An electron and a repulsive charge in a spherical cavity: Temple and Lehmann bounds

In effective atomic units, H = −½∇² + 1/r acts in the 3D continuum region r < 6, with ψ = 0 at r = 6. Enclose E, the second level with ℓ = 2. Levels are counted within that sector.

Bounds, including intermediate ones, are rounded outwards (lower ones down, upper ones up). Gaps and percentages come from the printed numbers.

If E < ρ ≤ E₃, the third level, then (H − E)(H − ρ) ≥ 0. That gives Temple's E ≥ ⟨H⟩ − variance/(ρ − ⟨H⟩) whenever ⟨H⟩ < ρ. Since 1/r ≥ 1/6, and the third level without it is at least 2.109, E₃ ≥ 2.275. Rounding down, take ρ = 2.2.

Put r = 6x and write the radial function as r² f(x). On 0 < x < 1,
  Hf = [−x f″ − 6f′ + 12f]/(72x).
The measure is x⁶ dx, and f needs f(1) = 0. The first four basis functions are
  f₁ = 1 − x,  Hf₁ = (1/4)/x − 1/6
  f₂ = x − x²,  Hf₂ = −(1/12)/x + 13/36 − (1/6)x
  f₃ = x² − x³,  Hf₃ = −7/36 + ½x − (1/6)x²
  f₄ = x³ − x⁴,  Hf₄ = −(1/3)x + (2/3)x² − (1/6)x³
i, j | ⟨fᵢ, fⱼ⟩ | ⟨fᵢ, Hfⱼ⟩ | ⟨Hfᵢ, Hfⱼ⟩
1, 1 | 1/252 | 1/336 | 13/5040
1, 2 | 1/360 | 13/6048 | 2/945
2, 2 | 1/495 | 19/11340 | 181/90720
1, 3 | 1/495 | 7/4320 | 67/36288
2, 3 | 1/660 | 191/142560 | 1037/544320
3, 3 | 1/858 | 1/891 | 827/427680
1, 4 | 1/660 | 1/792 | 19/11340
2, 4 | 1/858 | 13/11880 | 5503/2993760
3, 4 | 1/1092 | 49/51480 | 833/427680
4, 4 | 1/1365 | 5/6006 | 469/231660

The 2×2 secular equation 3024ε² − 7240ε + 3685 = 0 has roots 0.73402 and 1.6602 (rounded up), so E ≤ 1.6602. Lehmann's vector, which maximizes the Temple bound, is near
  f = 4f₁ − 3f₂ = 4 − 7x + 3x²,
  Hf = (5/4)/x − 7/4 + ½x,
with ⟨H⟩ = 77/104 ≈ 0.74038 and variance 0.013730. Subtracting 0.013730/1.4596 ≈ 0.00941 gives E ≥ 0.73097.
The 3×3 secular equation 3024ε³ − 16236ε² + 24563ε − 10439 = 0 has roots 0.72717, 1.5213 and 3.1207 (rounded up), so E ≤ 1.5213. Lehmann's vector is near
  f = 11f₁ − 26f₂ + 14f₃ = 11 − 37x + 40x² − 14x³,
  Hf = (59/12)/x − 251/18 + (34/3)x − (7/3)x²,
with ⟨H⟩ = 44993/29556 ≈ 1.522 and variance 0.09325. Subtracting 0.09325/0.678 ≈ 0.138 gives E ≥ 1.384.
The 4×4 secular equation 108864ε⁴ − 1109376ε³ + 3566160ε² − 4317040ε + 1649557 = 0 has roots 0.72705, 1.4867, 2.6143 and 5.3626 (rounded up), so E ≤ 1.4867. Lehmann's vector is near
  f = 3f₁ + 7f₂ − 30f₃ + 19f₄ = 3 + 4x − 37x² + 49x³ − 19x⁴,
  Hf = (1/6)/x + 283/36 − (45/2)x + (53/3)x² − (19/6)x³,
with ⟨H⟩ = 17365/11628 ≈ 1.4934 and variance 0.02837. Subtracting 0.02837/0.7066 ≈ 0.0402 gives E ≥ 1.4532.

More polynomials close the gap, which is given relative to Δ = E₃ − E ≈ 1.01:
functions | Ritz upper | Temple with Ritz's vector | Lehmann lower | gap/Δ | seconds
2 | 1.67 | −0.65 | 0.73 | 0.93 | 0.002
3 | 1.53 | 1.35 | 1.39 | 0.14 | 0.003
4 | 1.487 | 1.377 | 1.455 | 0.032 | 0.004
5 | 1.4825 | 1.4719 | 1.4782 | 0.0043 | 0.005
7 | 1.481699 | 1.481530 | 1.481627 | 7.1e-5 | 0.006
9 | 1.48169389 | 1.48169292 | 1.48169351 | 3.8e-7 | 0.01
12 | 1.481693872854 | 1.481693872805 | 1.481693872841 | 1.3e-11 | 0.02

The lower bound that each floor gives, with four functions (the last is min Hψ/ψ for a polynomial with two nodes):
floor | ρ | Lehmann
potential's minimum | 2.275 | 1.4588
local energy | 2.48 | 1.4662
At ρ = 2.2, raising the lower bound from 1.455 to 1.481693872841 closes 83% of the 4-function gap.

Local-energy bounds on the same level as the outer wall moves:
outer wall's r | lower | upper
4.2 | 2.8228 | 2.8229
5.4 | 1.7888 | 1.7889
6 | 1.4816 | 1.4817
7.8 | 0.9343 | 0.9344